A sum of squares for the Majorana–Hubbard model on a graph of six sites and six bonds

The γᵢ are Hermitian, with γᵢγⱼ + γⱼγᵢ = 2δᵢⱼ, and act on 8 states, of both fermion parities. A string is a Hermitian product such as iγ₁γ₂, and squares to 1. Enclose the lowest eigenvalue E₀ of
  (a) H = −2iγ₁γ₂ − 2iγ₂γ₃ − iγ₂γ₄ − iγ₂γ₅ + iγ₄γ₆ + iγ₅γ₆ − 2γ₂γ₄γ₅γ₆
  (b) H = 3iγ₁γ₂ + 3iγ₂γ₃ + 2iγ₂γ₄ + 2iγ₂γ₅ + 3iγ₄γ₆ + 3iγ₅γ₆ + 3γ₂γ₄γ₅γ₆

Bounds are rounded outwards (lower ones down, upper ones up). Unless stated otherwise, percentages come from the rounded numbers as printed.

(a) Giving each term its own lowest eigenvalue, E₀ ≥ −10. The aim is to write the energy as a constant plus squares A†A, whose means cannot be negative. Take
  A₁ = 9iγ₂γ₅ − 2iγ₄γ₆ − 5γ₁γ₅ + 5γ₃γ₅ + 4γ₄γ₅
    A₁†A₁ = 151 − 36γ₂γ₄γ₅γ₆ − 90iγ₁γ₂ − 90iγ₂γ₃ − 72iγ₂γ₄ − 16iγ₅γ₆
  A₂ = 1 + 3iγ₂γ₄ + 2iγ₅γ₆ − 2γ₂γ₄γ₅γ₆ − 2γ₄γ₅ − 2γ₂γ₆
    A₂†A₂ = 26 + 14iγ₂γ₄ + 16iγ₅γ₆ − 24γ₂γ₄γ₅γ₆ − 20iγ₂γ₅ + 20iγ₄γ₆
Let W = 4A₁†A₁ + 9A₂†A₂, and compare it with the energy term by term:
operator | coefficient in W | in 180H
iγ₁γ₂ | 4·(−90) = −360 | −360
iγ₂γ₃ | 4·(−90) = −360 | −360
iγ₂γ₄ | 4·(−72) + 9·14 = −162 | −180
iγ₂γ₅ | 9·(−20) = −180 | −180
iγ₄γ₆ | 9·20 = 180 | 180
iγ₅γ₆ | 4·(−16) + 9·16 = 80 | 180
γ₂γ₄γ₅γ₆ | 4·(−36) + 9·(−24) = −360 | −360
1 | 4·151 + 9·26 = 838 | 0
So 180H = W − 838 − 18iγ₂γ₄ + 100iγ₅γ₆. As ⟨W⟩ ≥ 0 and no string's mean exceeds 1 in size, E₀ ≥ (−838 − 18 − 100)/180 = −239/45 ≥ −5.3112.

For an upper bound, start from the uniform mixture with iγ₂γ₅ = iγ₄γ₆ = −1. With c = cos θ and s = sin θ, U = exp(iθG/2) has U†PU = cP + i·sPG if P anticommutes with G. Apply U in turn for
  G = iγ₄γ₅, c₁ = 3/5, s₁ = 4/5
  G = γ₃γ₄γ₅γ₆, c₂ = 21/29, s₂ = −20/29
  G = γ₁γ₄γ₅γ₆, c₃ = 21/29, s₃ = 20/29
  G = iγ₂γ₆, c₄ = 24/25, s₄ = −7/25
Only products of the fixed strings have nonzero means in the starting state, so ⟨iγ₁γ₂⟩ = c₂s₃c₄ = 2016/4205, ⟨iγ₂γ₃⟩ = −s₂c₄ = 96/145, ⟨iγ₂γ₄⟩ = s₁c₂c₃c₄ − c₁s₄ = 59997/105125, ⟨iγ₂γ₅⟩ = −c₁c₂c₃c₄ − s₁s₄ = −8204/105125, ⟨iγ₄γ₆⟩ = −c₁c₄ − s₁c₂c₃s₄ = −48204/105125, ⟨iγ₅γ₆⟩ = −s₁c₄ + c₁c₂c₃s₄ = −89997/105125, ⟨γ₂γ₄γ₅γ₆⟩ = c₂c₃ = 441/841. This gives ⟨H⟩ = −2·(2016/4205) − 2·(96/145) − 59997/105125 + 8204/105125 − 48204/105125 − 89997/105125 − 2·(441/841) ≤ −5.1390.

Hence −5.3112 ≤ E₀ ≤ −5.1390, a gap of 3.4% of the trial energy's depth below the spectrum's mean (at 0). Numerically (uncertified) E₀ ≈ −5.2263, so the upper bound has 51% of the slack. Of the unrounded lower bound's slack in the ground state, in shares rounded to add up, the squares in turn hold 13%, 17%, and the leftover terms 70%.

(b) Term by term, E₀ ≥ −19. Take
  A₁ = 3 + iγ₄γ₆ − iγ₅γ₆ + 6γ₂γ₄γ₅γ₆ + γ₂γ₆ − 3iγ₁γ₄γ₅γ₆ + 3iγ₃γ₄γ₅γ₆
    A₁†A₁ = 66 + 6iγ₄γ₆ − 6iγ₅γ₆ + 36γ₂γ₄γ₅γ₆ + 10iγ₂γ₅ + 14iγ₂γ₄ + 36iγ₁γ₂ + 36iγ₂γ₃
  A₂ = 9γ₂ + 3γ₆ + 5iγ₂γ₄γ₆ + 7iγ₂γ₅γ₆
    A₂² = 164 + 90iγ₄γ₆ + 126iγ₅γ₆ + 30iγ₂γ₄ + 42iγ₂γ₅
Let W = 3A₁†A₁ + A₂²:
operator | in W | in 36H
iγ₁γ₂ | 3·36 = 108 | 108
iγ₂γ₃ | 3·36 = 108 | 108
iγ₂γ₄ | 3·14 + 30 = 72 | 72
iγ₂γ₅ | 3·10 + 42 = 72 | 72
iγ₄γ₆ | 3·6 + 90 = 108 | 108
iγ₅γ₆ | 3·(−6) + 126 = 108 | 108
γ₂γ₄γ₅γ₆ | 3·36 = 108 | 108
1 | 3·66 + 164 = 362 | 0
So 36H = W − 362. As ⟨W⟩ ≥ 0, E₀ ≥ −181/18 ≥ −10.0556.

For an upper bound, start from the uniform mixture with iγ₂γ₅ = 1, iγ₄γ₆ = −1. Apply U in turn for
  G = iγ₄γ₅, c₁ = 3/5, s₁ = 4/5
  G = γ₁γ₄γ₅γ₆, c₂ = 21/29, s₂ = 20/29
  G = γ₃γ₄γ₅γ₆, c₃ = 4/5, s₃ = −3/5
  G = iγ₂γ₆, c₄ = 24/25, s₄ = 7/25
Then ⟨iγ₁γ₂⟩ = −s₂c₄ = −96/145, ⟨iγ₂γ₃⟩ = c₂s₃c₄ = −1512/3625, ⟨iγ₂γ₄⟩ = −s₁c₂c₃c₄ − c₁s₄ = −11109/18125, ⟨iγ₂γ₅⟩ = c₁c₂c₃c₄ − s₁s₄ = 1988/18125, ⟨iγ₄γ₆⟩ = −c₁c₄ + s₁c₂c₃s₄ = −8088/18125, ⟨iγ₅γ₆⟩ = −s₁c₄ − c₁c₂c₃s₄ = −15684/18125, ⟨γ₂γ₄γ₅γ₆⟩ = −c₂c₃ = −84/145. This gives ⟨H⟩ = 3·(−96/145) + 3·(−1512/3625) + 2·(−11109/18125) + 2·(1988/18125) + 3·(−8088/18125) + 3·(−15684/18125) + 3·(−84/145) ≤ −9.9165.

Hence −10.0556 ≤ E₀ ≤ −9.9165, a gap of 1.4% of the trial energy's depth below the spectrum's mean (at 0). Numerically E₀ ≈ −10.0122, so the upper bound has 69% of the slack. The squares hold 44%, 56%.